Stark shift of HNS at 300 kV/cm

Treat HNS as a rigid rotor with principal axes a, b and c, ignoring nuclear spin. Its calculated dipole (B3LYP/def2-TZVPPD) is 1.37 D along the b axis. With no angular momentum about the field, a state is a function of the field's direction n = (x, y, z) in the frame (a, b, c). In GHz, with its rounded rotational constants, a coupling of 0.5034 per D·kV/cm and L = −i n×∇ on the unit sphere,

H = 597.2 L_x² + 19.51 L_y² + 18.89 L_z² − 207y.

Bound its lowest eigenvalue E, and how well 300 kV/cm orients the dipole. All claims are about this model, not about experiment.

Bounds, including derived ones and any figure marked "at least", are rounded outwards (lower ones down, upper ones up). Gaps and percentages come from the printed bounds.

The field term alone gives E ≥ −207. To use the kinetic energy, take Barta's bound E ≥ min Hψ/ψ with ψ = exp(k·n). The linear part of this local energy is (616.09k_y − 207)y, when k_x = k_z = 0, and the rest is −597.2(n×k)_x² − 19.51(n×k)_y² − 18.89(n×k)_z². Cancelling the linear part, with k ≈ (0, 0.336, 0), proves E ≥ −67.5. The better choice k = (0, 0.27, 0) has

Hψ/ψ ≈ −40.66y − 1.38x² − 43.54z².

Add 43.6(x² + y² + z² − 1), which is zero, and complete the squares:

42.22x² + 43.6(y − 0.4662)² + 0.06412z² − 53.08.

Done in exact fractions, this gives E ≥ −53.1.

From above, k = (0, 0.33, 0) has |⟨n⟩| = coth 2|k| − 1/(2|k|) = 0.213865, with |k| = 0.330000, and energy (0.213865/0.330000)(308.045·0.33² − 207·0.33). Hence E ≤ −22.52.

For a convergent ladder, keep the spherical harmonics up to J, and within the rest replace the field term by its minimum, −207. That lowers H and leaves only shell J + 1 coupled; higher shells lie above 18.89(J + 2)(J + 3) − 207. At J = 0 the coupled levels solve E = −207²/[3(409.1 − E)], the rest of shell 1 lies at −168.6 and 409.7, and the bound is the least of all these.

J | lower | Ritz (upper) | gap/|E| | time
0 | −169 | 0 | 726% | 6 ms
1 | −97 | −22 | 322% | 6 ms
2 | −23.293 | −23.218 | 0.32% | 6 ms
3 | −23.2749 | −23.2732 | 0.0073% | 7 ms
4 | −23.274063 | −23.274047 | 6.9×10⁻⁵% | 7 ms
5 | −23.274060 | −23.274059 | 4.3×10⁻⁶% | 8 ms

So the exponentials miss E by 128% from below and 3.2% from above, and the ladder passes them at J = 2 and J = 2. Second-order perturbation theory, −(207²/616.09)/3 = −23.1833, is too high by at least 0.090. Harmonic libration about the field, with quanta 88.43 and 497.2, gives half their sum less 207, or 85.82, too high by at least 100.

E is concave in the field, and its slope against the relative field is −207⟨cos⟩, for the angle between dipole and field. At 297 and 303 kV/cm it is at least −22.8109 and −23.7419, against at most −23.274 midway. So (−22.8109 + 23.274)/0.01 ≤ 207⟨cos⟩ ≤ (−23.274 + 23.7419)/0.01, and for HNS ⟨cos⟩ lies in [0.2237, 0.2261]. The next eigenvalue of this H, 38.4 above E without a field, lies in [25.13490, 25.13492] by the last row's matrices, which is 48.4089 to 48.4090 above it.

Gaps and ratios use the printed bounds unless stated. Intermediate decimals and uncertified values are each rounded from full precision, but the libration estimate uses the printed ones. The comparisons with E use the table's best bounds, which are tighter than the worked exponentials'.